Weighted cluster bounds for the attractive Hubbard model on the rectangular lattice at n = 1

Spin-½ electrons move on an infinite two-dimensional lattice. The bond vectors, in the lattice basis, are of two types:
  α (chains): (1,0), with t = 1
  β (between chains): (0,1), with t = 0.8
Each site has four bonds.

  H = −Σ_bonds t T_ij + Σ_sites (U/2) q_i²,

with T_ij = Σ_σ (c†_iσ c_jσ + h.c.) and q_i = n_i − 1. Here U = −4. There is n = 1 electron per site, and e is the ground-state energy per site. How well do clusters of 2 to 8 sites, and stars, bound e from below?

Bounds are rounded outwards (lower ones down, upper ones up), and levels are rounded down unless marked “about”. Unless stated otherwise, gaps and percentages come from the printed numbers.

Single bonds. Sharing each site's terms equally among its bonds writes H as a sum of two-site operators h.
  α, 1 per cell: h = −T_12 − 0.5(q_1² + q_2²). Its covalent and even ionic singlets form [[0, −2], [−2, −1]]. With N = 0 to 4 electrons the lowest levels are −1, −1.5, −0.5 − 0.5√17 ≥ −2.5616, −1.5 and −1.
  β, 1 per cell: h = −0.8 T_12 − 0.5(q_1² + q_2²). Its covalent and even ionic singlets form [[0, −1.6], [−1.6, −1]]. The levels are −1, −1.3, −0.5 − 0.1√281 ≥ −2.1764, −1.3 and −1.
The minima add, so e ≥ −2.5616 − 2.1764 = −4.7380.

Stars. Give each site its own terms and half of each of its bonds. Its neighbours then enter through a single orbital 2, with hopping ½√(Σt²).
  Σt² = 2 × 1² + 2 × 0.8², so h = −√0.82 T_12 − 2 q_1², with lowest levels −2, −1 − 0.1√182 ≥ −2.3491, −1 − 0.2√107 ≥ −3.0689, −1 − 0.1√182 ≥ −2.3491 and −2 for N = 0 to 4.
So e ≥ −3.0689.

Upper bounds come from trial states. Uncorrelated sites, filled at random so as to minimize just the on-site terms, have energy −2. A BCS state (on-site pair amplitudes up to 0.36) gives e ≤ −2.6782. Separate strips holding 7/8 of the bonds, in matrix-product states of bond dimension 120, give e ≤ −2.6692. A gap is the distance from a lower bound to −2.6782, relative to the energy −2 + 2.6782 = 0.6782 gained over the uncorrelated sites.

Anderson's clusters. Averaging a ground state over the lattice's symmetries keeps its energy and gives equivalent terms equal means. So if a cluster operator h has the same total coefficient, for each type of term, as one cell of H, then e = ⟨h⟩, which is at least the lowest level λ of h over all sectors of particle number and Sᶻ. Particle–hole symmetry makes a chemical potential unnecessary. A cluster's means refer to the lowest state of h, or to a mixture if there are several. The table gives the lower bound on e when each total is shared equally, and when the shares are optimized. Sites are named by position, so 10 is the site at (1,0).
row | sites | shape | bonds | largest sector | equal weights | optimized | gap | seconds
(a) | 00 01 10 | path | 1α 1β | 9 | −3.8546 | −3.7420 | 157% | <0.1
(b) | 00 01 10 11 | 4-ring | 2α 2β | 36 | −3.2982 | −3.2982 | 91% | <0.1
(c) | 01 10 11 21 | star | 2α 1β | 36 | −3.5727 | −3.3534 | 99.6% | <0.1
(d) | 00 01 10 11 20 | 4-ring, one dangling site | 3α 2β | 100 | −3.2911 | −3.1471 | 69% | 0.2
(e) | 01 10 11 12 21 | star | 2α 2β | 100 | −3.3279 | −3.0689 | 58% | 0.1
(f) | 00 01 10 11 20 21 | two 4-rings | 4α 3β | 400 | −3.1737 | −3.1006 | 62% | 0.3
(g) | 01 02 10 11 12 21 | 4-ring, two dangling sites | 3α 3β | 400 | −3.2551 | −3.0624 | 57% | 0.8
(h) | 00 01 10 11 20 21 30 | two 4-rings, one dangling site | 5α 3β | 1225 | −3.1721 | −3.0568 | 56% | 2
(i) | 00 01 02 10 11 12 21 | two 4-rings, one dangling site | 4α 4β | 1225 | −3.2142 | −3.0459 | 54% | 2
(j) | 00 01 10 11 20 21 30 31 | three 4-rings | 6α 4β | 4900 | −3.1076 | −3.0282 | 52% | 6
(k) | 01 10 11 12 20 21 22 31 | two 4-rings, two dangling sites | 5α 4β | 4900 | −3.2193 | −3.0142 | 50% | 6
With equal weights (e), (i) and (k) each lose to some smaller cluster. Optimized, (e) with 5 sites beats every equal-weight row. At equal size, optimized (e) beats (d), (g) beats (f) and (k) beats (j) despite having fewer bonds.

Number the sites as listed, from 1. Row (a) has bonds α 13, β 12. Its optimized weights round to
  h = −T_13 − 0.8 T_12 − 1.79 q_1² + 0.09 q_2² − 0.3 q_3².
With 0, 1, 2, … electrons the lowest levels are about −2.00, −2.59, −3.742, −3.740, −3.742, −2.59, −2.00. The proved minimum gives e ≥ −3.7421. A separate certificate, not shown, has less rounded coefficients, and its own minimum over all particle numbers gives −3.7420.

Row (e) has bonds α 13 35, β 23 34. Its optimized weights round to
  h = −(T_13 + T_35)/2 − 0.8(T_23 + T_34)/2 − 2 q_3².
The levels are about −2.00, −2.35, −3.069, −3.069, −3.069, −3.069, −3.069, −3.069, −3.069, −2.35, −2.00. The proved minimum gives e ≥ −3.0689.

Row (g) has bonds α 14 25 46, β 12 34 45. Its optimized weights round to
  h = −0.51 T_14 − 0.07 T_25 − 0.42 T_46 − 0.09 T_12 − 0.31 T_34 − 0.4 T_45 − 0.15 q_1² − 0.13 q_2² + 0.02 q_3² − 1.64 q_4² − 0.02 q_5² − 0.08 q_6².
The levels are about −2.00, −2.31, −2.99, −3.01, −3.062, −3.064, −3.062, −3.064, −3.062, −3.01, −2.99, −2.31, −2.00. The proved minimum gives e ≥ −3.0645. A separate certificate with less rounded coefficients gives −3.0624.

Row (k) has bonds α 13 25 36 47 68, β 23 34 56 67. In its certificate, h is the sum over rows of the coefficient times the average of the operators.
operators | equal share | mean at equal shares (uncertified) | optimized coefficient, rounded
T_ij on α bonds, total −1:
  T_13, T_68 | 2/5 | 1.41 | −0.37
  T_25, T_47 | 2/5 | 1.41 | −0.12
  T_36 | 1/5 | 0.42 | −0.51
q_i², total −2:
  q_1², q_8² | 1/4 | 0.77 | −0.07
  q_2², q_4², q_5², q_7² | 1/2 | 0.71 | −0.34
  q_3², q_6² | 1/4 | 0.66 | −1.59
The terms that leave no choice add −0.8(T_23 + T_34 + T_56 + T_67)/4.
The levels are about −2.00, −2.21, −2.77, −2.82, −2.92, −2.93, −2.987, −2.982, −3.014, −2.982, −2.987, −2.93, −2.92, −2.82, −2.77, −2.21, −2.00. The proved minimum gives e ≥ −3.0143. A separate certificate with less rounded coefficients gives −3.0142. Equal weights let ⟨T_25⟩ exceed ⟨T_36⟩ by 0.99, and the optimum brings both to about 1.02.

Reweighting (k) gains 0.2051, or 38% of its gap at equal weights. By the unrounded bounds of separate runs, reweighting only T_ij gives 45% of that gain and only q_i² gives 12%.

The gap 0.3360 of (k) splits among the terms of H by the difference of their uncertified means:
term | coefficient per site | mean in the bound | in the best trial state | part of the gap
T_ij on α bonds | −1 | 1.022 | 0.733 | 0.289
T_ij on β bonds | −0.8 | 0.741 | 0.527 | 0.171
q_i² | −2 | 0.700 | 0.762 | −0.124

Result: −3.0142 ≤ e ≤ −2.6782, a gap of 50%. The lower bound comes from the separate certificate for row (k).